Moment hierarchy for the spin-1/2 XXZ model in a field on the bilayer kagome lattice, J = (1, 1), Δ = 1.5, h = 6

Spins 1/2 with Pauli matrices X, Y, Z sit on the infinite bilayer kagome lattice. Its 2D cell has six sites (A1 to A6), and A2(0,1) is A2 shifted by (0,1) cells. Each cell's 15 bonds form two symmetry classes:
class 1, J₁ = 1: A1–A2, A1–A2(0,1), A1–A3, A1–A3(−1,1), A2–A3, A2–A3(−1,0), A4–A5, A4–A5(−1,1), A4–A6, A4–A6(0,1), A5–A6, A5–A6(1,0) (in a layer, making separate nets)
class 2, J₂ = 1: A1–A4, A2–A6, A3–A5 (rungs, making dimers)
H = Σ J (XᵢXⱼ + YᵢYⱼ + Δ ZᵢZⱼ) − h Σ Zᵢ counts each bond once, with Δ = 1.5 and h = 6. Bound the ground-state energy per site, e.

Bounds and proved ranges are rounded outwards (lower ends down, upper ends up), and a tiny safety margin can shift even round values. Gaps and percentages come from the printed numbers.

Let t₁, t₂ be the means of ⟨XX + YY⟩ over each class, z₁, z₂ those of ⟨ZZ⟩ over each class and m that of ⟨Z⟩ over the sites. Then e = 2t₁ + 0.5 t₂ + 3z₁ + 0.75 z₂ − 6m. Averaged over spin rotations about z, a bond has ⟨XX⟩ = ⟨YY⟩ = t/2. Let each bond take the field 1.2 |J| from each end. One bond splits into blocks with ZZ = −1 and 1, with levels −3.5, 0.5, −0.9, 3.9. Term by term, e ≥ −(5/2) × 3.5 = −8.7500.

Any state bounds e from above. These repeat a unit along the given cell vectors, perhaps with commuting or disjoint gates on top, so that interval arithmetic can evaluate them on the infinite lattice.
optimized unit | repeated by | e ≤
six unentangled spins | (1,0) (0,1) | −3.25 + 10⁻⁶
six spins with 15 commuting gates exp(−iθSᶻSᶻ), one a bond, in local axes | (1,0) (0,1) | −3.7525
one 12-site cluster | (1,0) (1,−2) | −3.6743
two 12-site clusters joined by eight 3-site gates | (2,−2) (1,1) | −3.8266

The matrix ⟨P†Q⟩ over any list of operators is positive semidefinite in every state. A ground state averaged over symmetries keeps its energy, so entries can be equated under translations and 24 point operations, and many vanish or coincide by spin symmetries and time reversal. Optimizing over the remaining entries, or moments, is a semidefinite program, whose dual certificate is verified in interval arithmetic. The list is centred on A1, with 1 included, and reach is the sum of an operator's sites' distances from the centre, in bonds. For example, with A1, A2, A4, A3 as sites 0 to 3, the matrix's real part includes
P \ Q | X₀ | X₁ | X₂ | iZ₀Y₂ | iZ₀Y₃
X₀ | 1 | (1/2)t₁ | (1/2)t₂ | (1/2)t₂ | (1/2)t₁
X₁ | (1/2)t₁ | 1 | ⟨X₁X₂⟩ | 0 | 0
X₂ | (1/2)t₂ | ⟨X₁X₂⟩ | 1 | −z₂ | 0
iZ₀Y₂ | (1/2)t₂ | 0 | −z₂ | 1 | ⟨X₁X₂⟩
iZ₀Y₃ | (1/2)t₁ | 0 | 0 | ⟨X₁X₂⟩ | 1

rung | operators added (how many) | moments | e ≥ | relative gap to −3.8266 | uncertified t₁, t₂, z₁, z₂, m | seconds
1 | X, Y, Z to reach 1 (18); H's own bond strings to reach 1 (15) | 20 | −4.5725 | 19% | −0.63, −0.95, −0.18, −0.31, 0.34 | <0.1
2 | X, Y, Z to reach 3 (120); H's own bond strings to reach 4 (87) | 382 | −4.5345 | 18% | −0.59, −0.96, −0.18, −0.30, 0.35 | 0.3
3 | other Pauli strings on bonds to reach 2 (42) | 458 | −4.2852 | 12% | −0.50, −0.76, −0.13, −0.22, 0.39 | 0.5
4 | products of spins two steps apart to reach 2 (180) | 1165 | −4.1915 | 9.5% | −0.48, −0.65, −0.16, −0.23, 0.38 | 2
5 | other Pauli strings on bonds to reach 4 (174); products of spins two steps apart to reach 3 (288); three-spin products to reach 2 (270) | 3674 | −4.1134 | 7.5% | −0.47, −0.62, −0.15, −0.19, 0.38 | 31
Three-spin products live on connected triples.

Starting from rung 4's −4.1915, each group of operators is either dropped or extended by one shell, and the extensions' gains were used to choose rung 5:
operators | e ≥ if dropped | next reach (how many) | moments | e ≥ if extended
X, Y, Z | −4.2957 | 4 (216) | 1551 | −4.1872
H's own bond strings | −4.2472 | 5 (183) | 1826 | −4.1827
other Pauli strings on bonds | −4.2837 | 3 (138) | 1476 | −4.1492
products of spins two steps apart | −4.2852 | 3 (288) | 1748 | −4.1671
three-spin products | absent | 2 (270) | 1977 | −4.1514
Dropping X, Y, Z costs most, 0.1042 or 29% of that rung's gap. Of the extensions that were run, that of other Pauli strings on bonds gains most, 0.0423 or 12% of that rung's gap.

Rung 5 raises the −8.7500 found by hand to −4.1134, with a separate certificate that isn't printed. So −4.1134 ≤ e ≤ −3.8266, which is 0.5766 to 0.8634 below the unentangled state's −3.25. Minimizing and maximizing a mean under rung 4 and e ≤ −3.8266 bounds it too.
symmetry-averaged mean | rung 5, uncertified | best trial state | proved range
t₁ | −0.466 | −0.369 | −0.612 to −0.208
t₂ | −0.623 | −0.435 | −1.350 to 0.311
z₁ | −0.148 | −0.225 | not run
z₂ | −0.192 | −0.262 | not run
m | 0.380 | 0.333 | 0.166 to 0.604
XX on A1–A5 (2 steps) | 0.113 | not run | −0.082 to 0.241
XX on A1–A2(1,0) (2 steps) | 0.066 | not run | −0.232 to 0.415
XX on A1–A1(1,0) (3 steps) | −0.023 | not run | −0.556 to 0.541
XX on A1–A5(−1,0) (3 steps) | −0.044 | not run | not run
XX on A1–A4(1,0) (4 steps) | 0.029 | not run | not run

At other values of h, rung 4 and a state with commuting gates, its repeating unit and angles chosen afresh for each row, give these bounds, beside some of the rung's uncertified means:
h | e ≥ | e ≤ | relative gap | m | XX on A1–A5
0 | −3.0842 | −2.4558 | 26% | 0.00 | 0.15
2 | −3.1849 | −2.5978 | 23% | 0.11 | 0.15
4 | −3.5518 | −3.0925 | 15% | 0.26 | 0.14
8 | −5.0654 | −4.7103 | 7.5% | 0.51 | 0.13
10 | −6.3671 | −6.2726 | 1.5% | 0.77 | 0.12
14 | −10.2501 | −10.2499 | 0.0020% | 1.00 | 0.00